Relaxation rate of a facilitated spin chain with a softened constraint

In equilibrium the sites of an infinite chain independently hold 0 or 1, with probabilities 1/5 and 4/5. Site i is redrawn at rate 1 if at least one of the sets {i + 1}, {i + 2} and {i − 2, i − 1} holds only 1's, and at rate 1/20 otherwise. Bound the generator's gap Δ.

All bounds are rounded outwards (lower ones down, upper ones up). The percentage width comes from the printed bounds, as does the percentage after “at least”, which is rounded down.

Minus the generator is H = Σhᵢ, where hᵢ = g(1 − average over site i), and the rate g depends on the context, which is written with a dot for that site. Comparison with independent sites gives Δ ≥ 1/20.

On 2 free sites (in parentheses) between fixed ones, the nonzero blocks of H are
00(00,01,10,11)00 (and 1 more with this spectrum): [[8,−4,−4,0], [−1,81,0,−80], [−1,0,5,−4], [0,−20,−1,21]]/100, characteristic polynomial x(20x − 1)(2000x² − 2200x + 181), eigenvalues 0, 1/20, 0.0896, 1.01
00(00,01,10,11)01 (and 3 more with this spectrum): [[84,−80,−4,0], [−20,100,0,−80], [−1,0,81,−80], [0,−20,−20,40]]/100, characteristic polynomial x(x − 1)(100x² − 205x + 86), eigenvalues 0, (41 − √305)/40, 1, (41 + √305)/40
00(00,01,10,11)10 (and 8 more with this spectrum): [[8,−4,−4,0], [−1,5,0,−4], [−1,0,5,−4], [0,−1,−1,2]]/5, eigenvalues 0, 1 (×2), 2
01(00,01,10,11)00: [[8,−4,−4,0], [−1,81,0,−80], [−1,0,81,−80], [0,−20,−20,40]]/100, characteristic polynomial x(100x − 81)(100x² − 129x + 10), eigenvalues 0, 0.0828, 81/100, 1.21

On 3 free sites, the slowest blocks of H are
00(000,001,010,011,100,101,110,111)00 (and 1 more with this spectrum): [[12,−4,−4,0,−4,0,0,0], [−1,161,0,−80,0,−80,0,0], [−1,0,85,−4,0,0,−80,0], [0,−20,−1,101,0,0,0,−80], [−1,0,0,0,9,−4,−4,0], [0,−20,0,0,−1,101,0,−80], [0,0,−20,0,−1,0,101,−80], [0,0,0,−20,0,−20,−20,60]]/100, eigenvalues 0, 0.0827, 0.129, 0.560, 1.00, …
01(000,001,010,011,100,101,110,111)00: [[12,−4,−4,0,−4,0,0,0], [−1,161,0,−80,0,−80,0,0], [−1,0,85,−4,0,0,−80,0], [0,−20,−1,101,0,0,0,−80], [−1,0,0,0,85,−4,−80,0], [0,−20,0,0,−1,101,0,−80], [0,0,−20,0,−20,0,120,−80], [0,0,0,−20,0,−20,−20,60]]/100, eigenvalues 0, 0.120, 0.490, (93 − 2√17)/100, (93 + 2√17)/100, …

A short certificate, checked exactly, is M = 0.6{h₁,h₂} + 0.4{h₂,h₃} + {h₁,h₃} + ΣᵢΣ_P aᵢ(P) g(P) Pᵢ ≥ 0, where h = Σg(P) P, with one projector P for each context:
context | g | a₁, a₂, a₃ | g − Σa
00·00 | 1/20 | −0.12, −0.2, 0.18 | 0.19
00·01 | 1 | 1.35, −0.57, 0.03 | 0.19
00·10 | 1 | 0.5, 0.2, 0.11 | 0.19
00·11 | 1 | 0.6, 0.1, 0.11 | 0.19
01·00 | 1/20 | 0, −0.3, 0.16 | 0.19
01·01 | 1 | 2.2, −0.4, −0.99 | 0.19
01·10 | 1 | 0.3, 1.2, −0.69 | 0.19
01·11 | 1 | 0.2, 1.2, −0.59 | 0.19
10·00 | 1/20 | −0.12, −0.3, 0.28 | 0.19
10·01 | 1 | 1.38, −0.6, 0.03 | 0.19
10·10 | 1 | 0.6, 0.2, 0.01 | 0.19
10·11 | 1 | 0.4, 0.5, −0.09 | 0.19
11·00 | 1 | 0.1, 0.25, 0.46 | 0.19
11·01 | 1 | −0.4, 0.4, 0.81 | 0.19
11·10 | 1 | 0.4, 0.1, 0.31 | 0.19
11·11 | 1 | 0.5, 0.05, 0.26 | 0.19
The anticommutators have total weight 1 at each distance up to 2, as in H², and farther terms commute and have products ≥ 0. So the translates of M add up to at most H² − 0.19H, and Δ ≥ 0.19.

Upper bounds. A test function Σₓe^(ikx)uₓ gives Δ ≤ f/S, its Dirichlet form over its variance, per site. Below, [w] is 1 where the string w occurs and 0 elsewhere. For u = [0] at k = 0, f sums probability × rate × |change|² over one direction of each move that contributes: (1→0)1 16/25 × 1/5 × 1; 0(1→0)00 4/625 × 1/100 × 1; 0(1→0)01 16/625 × 1/5 × 1; 01(1→0)00 16/3125 × 1/100 × 1; 01(1→0)01 64/3125 × 1/5 × 1; 11(1→0)0 64/625 × 1/5 × 1. S is the Fourier sum of the covariances at all distances, and both come from unrounded values. The best few distinct bounds from each length of string, with k the best multiple of π/2 or π/3 for each u:
u | mean | covariance at distance 0, 1, … | k | S | f | Δ ≤
[0] | 1/5 | 4/25 | 0 | 4/25 | 0.1578 | 0.987
[10] | 4/25 | 84/625, −16/625 | π | 116/625 | 0.2061 | 1.12
[11] | 16/25 | 144/625, 64/625 | 0 | 272/625 | 0.460 | 1.06
[101] | 16/125 | 0.112, −256/15625, 64/15625 | π | 0.153 | 0.161 | 1.06
[111] | 64/125 | 0.250, 0.147, 0.0655 | 0 | 2112/3125 | 11968/15625 | 17/15
[1111] | 256/625 | 0.242, 0.160, 0.0944, 0.0419 | 0 | 0.834 | 1.01 | 1.22
[11111] | 1024/3125 | 0.220, 0.155, 0.102, 0.0604, … | 0 | 0.909 | 1.19 | 1.31
[111111] | 0.262 | 0.193, 0.141, 0.0991, 0.0655, … | 0 | 223678464/244140625 | 313417728/244140625 | 234/167
Optimizing u on 2, 3, 7, 9 sites (2, 4, 64, 256 parameters, 0.6 s) gives Δ ≤ 0.985, 0.976, 0.954, 0.953 at k = 0.

Lower bounds. Let εₘ be the least nonzero level of m consecutive terms with the worst fixed boundary. Terms more than 2 apart commute, so their products are ≥ 0, and ‖h‖ ≤ 1. Squaring the block and adding its translates, as Knabe did, then gives Δ ≥ (mεₘ − 2²)/(m − 2), which no length below makes positive. More flexibly, a semidefinite program makes Σᵢⱼhᵢhⱼ/(m − |i − j|) − γΣhᵢ/m + Y⊗1 − 1⊗Y ≥ 0 on the block, where Y acts on the excited states of m − 1 terms, within each class of strings that they connect. Over all translates Y cancels and only distant products are missing, so H² ≥ γH and Δ ≥ γ.
m | largest matrix | εₘ ≥ | that boundary | unknowns in Y | γ | seconds
3 | 8 | 0.0827 | 00…00 | 96 | 0.197 | 0.1
4 | 16 | 0.1192 | 00…00 | 448 | 0.277 | 0.2
5 | 32 | 0.1574 | 00…00 | 1920 | 0.357 | 3
6 | 64 | 0.1963 | 00…00 | 7936 | 0.436 | 93
7 | 128 | 0.2353 | 00…00 | – | not run | 0.2
8 | 256 | 0.2743 | 00…00 | – | not run | 0.7

What mattered at m = 5. Each version of that inequality is limited by a worst block state (uncertified), whose products at distance 0, 1, … add up to about the best γ, in units of its energy. With Y = 0 it has 1, 10, 18, 31, 40% of its energy on successive terms (averaged over degenerate states), whereas Y forces equal shares.
version | % of its energy in the leading contexts | products by distance | γ
Y = 0 | 11·00: 51, 00·00: 19, 10·00: 9, 01·00: 7, the rest: 14 | 0.671, −0.229, −0.317, 0.026, 0.004 | 0.154
no products beyond distance 2 | 00·00: 99, the rest: 1 | 0.059, 0.073, 0.066 | 0.198
full | 00·00: 99, the rest: 1 | 0.059, 0.073, 0.067, 0.079, 0.079 | 0.357

So 0.436 ≤ Δ ≤ 0.953, a width of 54% of the upper bound. The level ε₈ ≤ 0.2744, with <1, 13, 13, 14, 15, 15, 15, 15% of its energy on successive terms (averaged over its degenerate states), lies at least 37% below Δ: the ends put it inside the bulk gap.